Positive operators on three qubits: is AB + BA ≥ 0?

X, Y, Z are Pauli matrices, and a string is a product of them. Show that A and B are nonnegative, and decide whether AB + BA ≥ 0, as it would be for numbers.
  (a) A = 4 − 3Z₁ + X₂X₃; B = 7 + 3X₁ − 3X₂X₃ + Y₁Y₃
  (b) A = 4 − 3Z₁ − X₂X₃; B = 7 + X₁ − X₂X₃ + 4Y₁Y₃
  (c) A = 2 − Z₁ − X₂X₃; B = 10 + 4X₁ + 4X₂X₃ + 2Y₁Y₃
  (d) A = 4 + 2Z₁ + 2X₂X₃; B = 6 + 2X₁ + 3X₂X₃ + Y₁Y₃

Bounds are rounded outwards (lower ones down, upper ones up).

(a) A sum Σ aP of mutually anticommuting strings squares to Σ a², so it is at least −√(Σ a²). Splitting the terms into such groups,
  −3Z₁ + X₂X₃ ≥ −4 (term by term)
and A ≥ 0. Likewise
  −3X₂X₃ + Y₁Y₃ ≥ −√(9 + 1) = −√10
  3X₁ ≥ −3
and B ≥ 4 − √10 ≥ 0.83. If A and B commuted, that would settle it. But AB − BA = −18iY₁ + 6iX₁Y₃ + 2iY₁X₂Z₃.

Anticommuting pairs drop out of the symmetric product: AB + BA = 50 + 18Z₁X₂X₃ − 42Z₁ + 6X₁X₂X₃ − 10X₂X₃ + 24X₁ + 8Y₁Y₃. The question is whether M = AB + BA = 50 + 2H is nonnegative, where H = 9Z₁X₂X₃ − 21Z₁ + 3X₁X₂X₃ − 5X₂X₃ + 12X₁ + 4Y₁Y₃.

Take these blocks side by side (unnormalized, with Z = 1 on ↑):
  7|↑↑⟩ + 3|↑↓⟩ − 2|↓↑⟩ + |↓↓⟩ on sites 1 and 3, with ⟨X₁⟩ = −22/63, ⟨Z₁⟩ = 53/63, ⟨X₃⟩ = 38/63, ⟨X₁X₃⟩ = 2/63, ⟨Y₁Y₃⟩ = −26/63, ⟨Z₁X₃⟩ = 46/63
  |↑⟩ − |↓⟩ on site 2, with ⟨X₂⟩ = −1
A term's mean is the product of its parts' means in the blocks. This gives ⟨H⟩ = 9·(46/63)·(−1) − 21·(53/63) + 3·(2/63)·(−1) − 5·(−1)·(38/63) + 12·(−22/63) + 4·(−26/63) = −1711/63 ≤ −27.1587. Then ⟨M⟩ = 50 + 2·(−1711/63) = −272/63 ≤ −4.3174, so the inequality is false. M's least eigenvalue (uncertified) is about −4.369.

(b) Grouping the terms,
  −3Z₁ − X₂X₃ ≥ −4 (term by term)
and A ≥ 0. Likewise
  −X₂X₃ + 4Y₁Y₃ ≥ −√(1 + 16) = −√17
  X₁ ≥ −1
and B ≥ 6 − √17 ≥ 1.87. But AB − BA = −6iY₁ + 24iX₁Y₃ − 8iY₁X₂Z₃.

Now AB + BA = 58 + 6Z₁X₂X₃ − 42Z₁ − 2X₁X₂X₃ − 22X₂X₃ + 8X₁ + 32Y₁Y₃. The question is whether M = AB + BA = 58 + 2H is nonnegative, where H = 3Z₁X₂X₃ − 21Z₁ − X₁X₂X₃ − 11X₂X₃ + 4X₁ + 16Y₁Y₃.

Take these blocks side by side:
  6|↑↑⟩ − 6|↑↓⟩ + |↓↑⟩ + 2|↓↓⟩ on sites 1 and 3, with ⟨X₁⟩ = −12/77, ⟨Z₁⟩ = 67/77, ⟨X₃⟩ = −68/77, ⟨X₁X₃⟩ = 12/77, ⟨Y₁Y₃⟩ = −36/77, ⟨Z₁X₃⟩ = −76/77
  |↑⟩ − |↓⟩ on site 2, with ⟨X₂⟩ = −1
This gives ⟨H⟩ = 3·(−76/77)·(−1) − 21·(67/77) − (12/77)·(−1) − 11·(−1)·(−68/77) + 4·(−12/77) + 16·(−36/77) = −2539/77 ≤ −32.9740. Then ⟨M⟩ = 58 + 2·(−2539/77) = −612/77 ≤ −7.9480, so the inequality is false. M's least eigenvalue is about −7.981.

(c) Grouping the terms,
  −Z₁ − X₂X₃ ≥ −2 (term by term)
and A ≥ 0. Likewise
  4X₂X₃ + 2Y₁Y₃ ≥ −√(16 + 4) = −2√5
  4X₁ ≥ −4
and B ≥ 6 − 2√5 ≥ 1.52. But AB − BA = −8iY₁ + 4iX₁Y₃ − 4iY₁X₂Z₃.

Now AB + BA = 32 − 8Z₁X₂X₃ − 20Z₁ − 8X₁X₂X₃ − 4X₂X₃ + 16X₁ + 8Y₁Y₃. The question is whether M = AB + BA = 32 + 4H is nonnegative, where H = −2Z₁X₂X₃ − 5Z₁ − 2X₁X₂X₃ − X₂X₃ + 4X₁ + 2Y₁Y₃.

Take these blocks side by side:
  5|↑↑⟩ − 7|↑↓⟩ + |↓↑⟩ + 2|↓↓⟩ on sites 1 and 3, with ⟨X₁⟩ = −18/79, ⟨Z₁⟩ = 69/79, ⟨X₃⟩ = −66/79, ⟨X₁X₃⟩ = 6/79, ⟨Y₁Y₃⟩ = −34/79, ⟨Z₁X₃⟩ = −74/79
  |↑⟩ − |↓⟩ on site 2, with ⟨X₂⟩ = −1
This gives ⟨H⟩ = −2·(−74/79)·(−1) − 5·(69/79) − 2·(6/79)·(−1) − (−1)·(−66/79) + 4·(−18/79) + 2·(−34/79) = −687/79 ≤ −8.6962. Then ⟨M⟩ = 32 + 4·(−687/79) = −220/79 ≤ −2.7848, so the inequality is false. M's least eigenvalue is about −2.847.

(d) Grouping the terms,
  2Z₁ + 2X₂X₃ ≥ −4 (term by term)
and A ≥ 0. Likewise
  3X₂X₃ + Y₁Y₃ ≥ −√(9 + 1) = −√10
  2X₁ ≥ −2
and B ≥ 4 − √10 ≥ 0.83. But AB − BA = 8iY₁ − 4iX₁Y₃ + 4iY₁X₂Z₃.

Now AB + BA = 60 + 12Z₁X₂X₃ + 24Z₁ + 8X₁X₂X₃ + 48X₂X₃ + 16X₁ + 8Y₁Y₃. The question is whether M = AB + BA = 60 + 4H is nonnegative, where H = 3Z₁X₂X₃ + 6Z₁ + 2X₁X₂X₃ + 12X₂X₃ + 4X₁ + 2Y₁Y₃.

Take the state:
  |↑↑↑⟩ − 2|↑↑↓⟩ + 2|↑↓↑⟩ − |↓↑↑⟩ + 7|↓↑↓⟩ − 7|↓↓↑⟩ + |↓↓↓⟩ on sites 1, 2 and 3, with ⟨X₁⟩ = −58/109, ⟨Z₁⟩ = −91/109, ⟨Y₁Y₃⟩ = −14/109, ⟨X₂X₃⟩ = −108/109, ⟨X₁X₂X₃⟩ = 58/109, ⟨Z₁X₂X₃⟩ = 92/109
This gives ⟨H⟩ = 3·(92/109) + 6·(−91/109) + 2·(58/109) + 12·(−108/109) + 4·(−58/109) + 2·(−14/109) = −1710/109 ≤ −15.6880. Then ⟨M⟩ = 60 + 4·(−1710/109) = −300/109 ≤ −2.7522, so the inequality is false. M's least eigenvalue is about −2.838.